Temple's inequality by Wick ordering in three dimensions

(a) A particle in three dimensions has H = −∇² + V with V = 2x⁴ + x²z²/10 + z⁴/5 + 4x² − xy/10 + 4y² + z² (ħ²/2m = 1). E₀ is its lowest energy. Enclose E₀ from the mean and variance of H in a Gaussian.
(b) As in (a), with V = 2x⁴ + x²z²/2 + z⁴/5 + 4x² − xy/10 + 4y² + z².
(c) As in (a), with V = 2x⁴ + 2x²z² + z⁴/5 + 4x² − xy/10 + 4y² + z².

Bounds are rounded outwards (lower ones down, upper ones up), and energy variances are rounded up. Gaps and percentages come from the rounded numbers as printed.

(a) The ground state is unchanged by every reversal of coordinates that keeps V; let E₁ be the next such level. With V₀ = 49x²/9 + 25y²/9 + 16z²/9,
  V − V₀ = 2(x² + z²/40 − 35/72)² + (159/800)(z² − 875/477)² + (1/2)(x − y/10)² + 2191y²/1800 − 4900/4293
V₀'s first such excited state is the one that grows as z² times its Gaussian, at 7/3 + 5/3 + 4/3 + 8/3 + 8/3 = 32/3, so E₁ ≥ 32/3 − 4900/4293 > 19/2 = ρ. If E₁ ≥ ρ, then (H − E₀)(H − ρ) ≥ 0, so a state of mean energy η < ρ and variance σ² gives Temple's bounds η − σ²/(ρ − η) ≤ E₀ ≤ η.

If a Gaussian φ² gives x the variance α, the Wick powers :x²: = x² − α, :x³: = x³ − 3αx and :x⁴: = x⁴ − 6αx² + 3α² are orthogonal, with ⟨(:xⁿ:)²⟩ = n!αⁿ. Mixed powers are their products. In them, the constant term of Hφ/φ is η and the rest gives σ².

Take φ = e^(−3x²/2 − y² − z²/2), with variances (1/6, 1/4, 1/2). Then
  Hφ/φ = 2x⁴ + x²z²/10 + z⁴/5 − 5x² − xy/10 + 6
    = 2:x⁴: + (1/10):x²z²: + (1/5):z⁴: − (59/20):x²: − (1/10):xy: + (37/60):z²: + 659/120
  σ² = 2²(1/54) + (1/10)²(1/36) + (1/5)²(3/2) + (59/20)²(1/18) + (1/10)²(1/24) + (37/60)²(1/2) ≤ 0.809
with 60% of that from :x²:. So η = 659/120 and E₀ ≥ 659/120 − 0.809/(19/2 − 659/120) > 5.289.

Take φ = e^(−5x²/4 − y² − 5z²/8), with variances (1/5, 1/4, 2/5). Then
  Hφ/φ = 2x⁴ + x²z²/10 + z⁴/5 − 9x²/4 − xy/10 − 9z²/16 + 23/4
    = 2:x⁴: + (1/10):x²z²: + (1/5):z⁴: + (19/100):x²: − (1/10):xy: − (1/16):z²: + 5419/1000
  σ² = 2²(24/625) + (1/10)²(16/625) + (1/5)²(384/625) + (19/100)²(2/25) + (1/10)²(1/20) + (1/16)²(8/25) ≤ 0.184
with 83% of that from :x⁴:. So η = 5419/1000 and E₀ ≥ 5419/1000 − 0.184/(19/2 − 5419/1000) > 5.373.

So 5.373 ≤ E₀ ≤ 5.419, a gap of 0.85% of the zero-point energy. Numerically (uncertified) E₀ ≈ 5.4102. On the same scale the lower bounds 5.289 and 5.373 miss it by 2.2% and 0.69%, and the upper bounds 5.492 and 5.419 by 1.5% and 0.16%.

(b) With V₀ = 49x²/9 + 25y²/9 + 16z²/9,
  V − V₀ = 2(x² + z²/8 − 11/18)² + (27/160)(z² − 340/243)² + (x − y/20)² + 4391y²/3600 − 2356/2187
V₀'s first such excited state is the one that grows as z² times its Gaussian, at 7/3 + 5/3 + 4/3 + 8/3 + 8/3 = 32/3, so E₁ ≥ 32/3 − 2356/2187 > 19/2 = ρ.

Take φ = e^(−3x²/2 − y² − z²/2), with variances (1/6, 1/4, 1/2). Then
  Hφ/φ = 2x⁴ + x²z²/2 + z⁴/5 − 5x² − xy/10 + 6
    = 2:x⁴: + (1/2):x²z²: + (1/5):z⁴: − (11/4):x²: − (1/10):xy: + (41/60):z²: + 221/40
  σ² = 2²(1/54) + (1/2)²(1/36) + (1/5)²(3/2) + (11/4)²(1/18) + (1/10)²(1/24) + (41/60)²(1/2) ≤ 0.796
with 53% of that from :x²:. So η = 221/40 and E₀ ≥ 221/40 − 0.796/(19/2 − 221/40) > 5.324.

Take φ = e^(−5x²/4 − y² − 5z²/8), with variances (1/5, 1/4, 2/5). Then
  Hφ/φ = 2x⁴ + x²z²/2 + z⁴/5 − 9x²/4 − xy/10 − 9z²/16 + 23/4
    = 2:x⁴: + (1/2):x²z²: + (1/5):z⁴: + (7/20):x²: − (1/10):xy: + (7/400):z²: + 5451/1000
  σ² = 2²(24/625) + (1/2)²(16/625) + (1/5)²(384/625) + (7/20)²(2/25) + (1/10)²(1/20) + (7/400)²(8/25) ≤ 0.195
with 79% of that from :x⁴:. So η = 5451/1000 and E₀ ≥ 5451/1000 − 0.195/(19/2 − 5451/1000) > 5.402.

So 5.402 ≤ E₀ ≤ 5.451, a gap of 0.90% of the zero-point energy. Numerically (uncertified) E₀ ≈ 5.4421. On the same scale the lower bounds 5.324 and 5.402 miss it by 2.2% and 0.74%, and the upper bounds 5.525 and 5.451 by 1.5% and 0.16%.

(c) With V₀ = 49x²/9 + 25y²/9 + 16z²/9,
  V − V₀ = 2(x² + z²/4 − 11/18)² + (3/40)(z² − 10/9)² + x²z² + (x − y/20)² + 4391y²/3600 − 68/81
V₀'s first such excited state is the one that grows as z² times its Gaussian, at 7/3 + 5/3 + 4/3 + 8/3 + 8/3 = 32/3, so E₁ ≥ 32/3 − 68/81 > 49/5 = ρ.

Take φ = e^(−3x²/2 − y² − z²/2), with variances (1/6, 1/4, 1/2). Then
  Hφ/φ = 2x⁴ + 2x²z² + z⁴/5 − 5x² − xy/10 + 6
    = 2:x⁴: + 2:x²z²: + (1/5):z⁴: − 2:x²: − (1/10):xy: + (14/15):z²: + 113/20
  σ² = 2²(1/54) + 2²(1/36) + (1/5)²(3/2) + 2²(1/18) + (1/10)²(1/24) + (14/15)²(1/2) ≤ 0.904
with 48% of that from :z²:. So η = 113/20 and E₀ ≥ 113/20 − 0.904/(49/5 − 113/20) = 45087/8300 > 5.432.

Take φ = e^(−4x²/3 − y² − 2z²/3), with variances (3/16, 1/4, 3/8). Then
  Hφ/φ = 2x⁴ + 2x²z² + z⁴/5 − 28x²/9 − xy/10 − 7z²/9 + 6
    = 2:x⁴: + 2:x²z²: + (1/5):z⁴: − (1/9):x²: − (1/10):xy: + (17/360):z²: + 3559/640
  σ² = 2²(243/8192) + 2²(81/4096) + (1/5)²(243/512) + (1/9)²(9/128) + (1/10)²(3/64) + (17/360)²(9/32) ≤ 0.219
with 54% of that from :x⁴:. So η = 3559/640 and E₀ ≥ 3559/640 − 0.219/(49/5 − 3559/640) > 5.509.

So 5.509 ≤ E₀ ≤ 5.561, a gap of 0.94% of the zero-point energy. Numerically (uncertified) E₀ ≈ 5.5505. On the same scale the lower bounds 5.432 and 5.509 miss it by 2.1% and 0.75%, and the upper bounds 5.650 and 5.561 by 1.8% and 0.19%.